Electrons at fillings 1/5, 2/5 and 3/5 of a Landau level that is 90% n = 1 and 10% n = 0, near a stronger dielectric

Spin-polarized electrons on the infinite plane are confined to a Landau level that is 90% n = 1 and 10% n = 0, with ν particles per flux quantum. Lengths are in magnetic lengths ℓ, and energies in e²/ℓ. A half-space with 9 times the host's permittivity begins at distance 0.4, which gives each unit charge an image −0.8. The pair potential is v(r) = 1/r − 0.8/√(r² + 0.64), with transform v̂(k) = 2π(1 − 0.8 exp(−0.8k))/k. The level's form factor is F = 1 − (9/20)x, with x = k². We bound ε, the least interaction energy per particle less the uniform mean field, in this projected model.

Bounds are rounded outwards: lower ones and their terms down, and upper ones (the trial states' energies) up. Gaps and percentages come from the printed numbers.

The guiding centres Rⱼ have a structure factor s = ⟨|Σⱼ exp(ik·Rⱼ)|²⟩/N ≥ 0, averaged over angles and without the mean density's peak. Write x = k² and [f] = ∫s f exp(−x/2) dx. A particle has on average aₘ = 2ν − 2(−1)ᵐ + [Lₘ] ≥ 0 partners of relative angular momentum m, with Laguerre's Lₘ(x). The statistics make aₘ = 0 for even m. Pairs of holes can't be negative in number either, so aₘ ≥ 8 − 4/ν for odd m. With U = (1 − (9/20)x)² v̂/(4π), ε = ε₀ + [U]/2, where ε₀ = −½∫U exp(−x/2) dx = −0.23064, rounded down. Since s ≥ 0, any W ≤ U has [W] ≤ [U]. A certificate is a W whose moment the constraints bound from below. Interval arithmetic proves each inequality for all x > 0.

Those are the pair constraints. For three-fermion operators O, ⟨O†O + OO†⟩ ≥ 0 gives matrix conditions on the same unknowns. T2 is for a pair with odd m and a hole with angular momentum j about it, up to some m + j. Its diagonal is aₘ/4 + [ψ] ≥ 1, where ψ = 2(i!/(i + l)!) xˡ Lᵢ⁽ˡ⁾(x)² exp(−x/2), i = min(m, j) and l = |m − j|. T1 is for three particles, up to some total angular momentum, and starts with 3a₁ + a₃ ≥ 16 − 16/(3ν).

ν = 1/5.
W = 0.131L₀ + 0.042L₁ + 0.083L₂ + 0.013L₃ = 0.269 − 0.247x + 0.122x²/2 − 0.013x³/6 ≤ U

x | 0.5 | 1 | 1.8 | 4 | 7.6 | 10 | 15
U | 0.2317 | 0.0969 | 0.0098 | 0.1342 | 0.9685 | 1.813 | 4.114
W | 0.1605 | 0.0808 | 0.0094 | 0.1183 | 0.9640 | 1.732 | 2.977

So [W] = 0.318 − 0.538ν + 0.042a₁ + 0.013a₃, and ε ≥ −0.23064 + 0.10520 = −0.12544.

ν = 2/5. Use T2 for m = 1 and j = 2, with ψ = x(2 − x)² exp(−x/2). The optimum with pair constraints alone violates it, with a₁/4 + [ψ] = 0.719.
W = 0.0997L₀ + 0.0241L₁ + 0.0719L₂ + 0.0075L₃ + 0.0064ψ = 0.2032 − 0.1904x + 0.0944x²/2 − 0.0075x³/6 + 0.0064ψ ≤ U

x | 0.5 | 1 | 2.5 | 4 | 7.7 | 10 | 15
U | 0.2317 | 0.0969 | 0.0038 | 0.1342 | 0.9997 | 1.813 | 4.114
W | 0.1253 | 0.0626 | 0.0038 | 0.1307 | 0.9990 | 1.797 | 3.757

So [W] = 0.14384 + 0.0064(a₁/4 + [ψ] − 1) + 0.0075(3a₁ + a₃ − 8/3), and ε ≥ −0.23064 + 0.07192 = −0.15872.

ν = 3/5. Use T2 for m = 1 and j = 2, with ψ = x(2 − x)² exp(−x/2). The optimum with pair constraints alone violates it, with a₁/4 + [ψ] = 0.812.
W = 0.0997L₀ + 0.0241L₁ + 0.0719L₂ + 0.0075L₃ + 0.0064ψ = 0.2032 − 0.1904x + 0.0944x²/2 − 0.0075x³/6 + 0.0064ψ ≤ U

x | 0.5 | 1 | 2.5 | 4 | 7.7 | 10 | 15
U | 0.2317 | 0.0969 | 0.0038 | 0.1342 | 0.9997 | 1.813 | 4.114
W | 0.1253 | 0.0626 | 0.0038 | 0.1307 | 0.9990 | 1.797 | 3.757

So [W] ≥ 0.09589 + 0.0064(a₁/4 + [ψ] − 1) + 0.0075(3a₁ + a₃ − 64/9), and ε ≥ −0.23064 + 0.04794 = −0.18270.

Upper bounds come from Hartree–Fock states. Uniform occupation gives νε₀, and each density wave adds its direct energy less its exchange. One crystal that converged poorly is left out.

State | ν = 1/5 | ν = 2/5 | ν = 3/5
uniform occupation | −0.0461 | −0.0922 | −0.1383
stripes | −0.0974 (period 5) | −0.1384 (period 4.5) | −0.1692 (period 4.5)
triangular Wigner crystal | −0.1112 | −0.1426 | −0.1719 (of holes)
triangular crystal of 2-particle bubbles | – | −0.1394 | −0.1698 (of holes)
triangular crystal of 3-particle bubbles | – | −0.1271 | −0.1616 (of holes)

Optimized lower bounds follow, first from the pair constraints up to a given m, and last with one group of them left out.

Constraints | ν = 1/5 | ν = 2/5 | ν = 3/5 | Time
s ≥ 0 alone | −0.2307 | −0.2307 | −0.2307 | –
m ≤ 1 | −0.2307 | −0.2307 | −0.2307 | 0.05 s
m ≤ 3 | −0.1248 | −0.1661 | −0.1877 | 0.06 s
m ≤ 5 | −0.1187 | −0.1634 | −0.1858 | 0.07 s
m ≤ 7 | −0.1180 | −0.1634 | −0.1858 | 0.1 s
m ≤ 11 | −0.1180 | −0.1621 | −0.1850 | 0.1 s
m ≤ 15 | −0.1179 | −0.1619 | −0.1848 | 0.1 s
m ≤ 19 | −0.1178 | −0.1618 | −0.1848 | 0.2 s
pairs and T1 to 15 | −0.1178 | −0.1571 | −0.1817 | 0.3 s
pairs and T2 to 4 | −0.1178 | −0.1610 | −0.1842 | 0.2 s
pairs and T2 to 10 | −0.1177 | −0.1541 | −0.1796 | 0.5 s
pairs and T1 to 15 and T2 to 16 | −0.1171 | −0.1537 | −0.1793 | 1.7 s
m ≤ 19 without the statistics' zeros | −0.1179 | −0.1658 | −0.1875 | –
m ≤ 19 without aₘ ≥ 0 | −0.1390 | −0.1619 | −0.1848 | –
m ≤ 19 without hole pairs | – | – | −0.1848 | –

With gaps relative to the best trial state's gain over uniform occupation:
At ν = 1/5, −0.1171 ≤ ε ≤ −0.1112 (9.1%); T1 and T2 close 11% of the gap that pairs leave.
At ν = 2/5, −0.1537 ≤ ε ≤ −0.1426 (22%); T1 and T2 close 42% of the gap that pairs leave.
At ν = 3/5, −0.1793 ≤ ε ≤ −0.1719 (22%); T1 and T2 close 43% of the gap that pairs leave.

The first amplitudes at the relaxations' optima are uncertified, and 0 means under 0.0005.

m | 1 | 3 | 5 | 7
pseudopotential Vₘ | 0.137 | 0.0820 | 0.0514 | 0.0411
ν = 1/5: aₘ with pair constraints | 0 | 0 | 0 | 0.83
with T1 and T2 | 0 | 0 | 0.27 | 1.34
in the best trial state | 0.01 | 0.17 | 0.71 | 1.38
ν = 2/5: aₘ with pair constraints | 0.61 | 0.08 | 5.17 | 1.58
with T1 and T2 | 0.36 | 1.80 | 2.61 | 1.55
in the best trial state | 0.59 | 2.01 | 2.12 | 1.28
ν = 3/5: aₘ with pair constraints | 1.74 | 1.39 | 4.78 | 2.38
with T1 and T2 | 1.57 | 2.54 | 3.07 | 2.36
in the best trial state | 1.72 | 2.67 | 2.74 | 2.19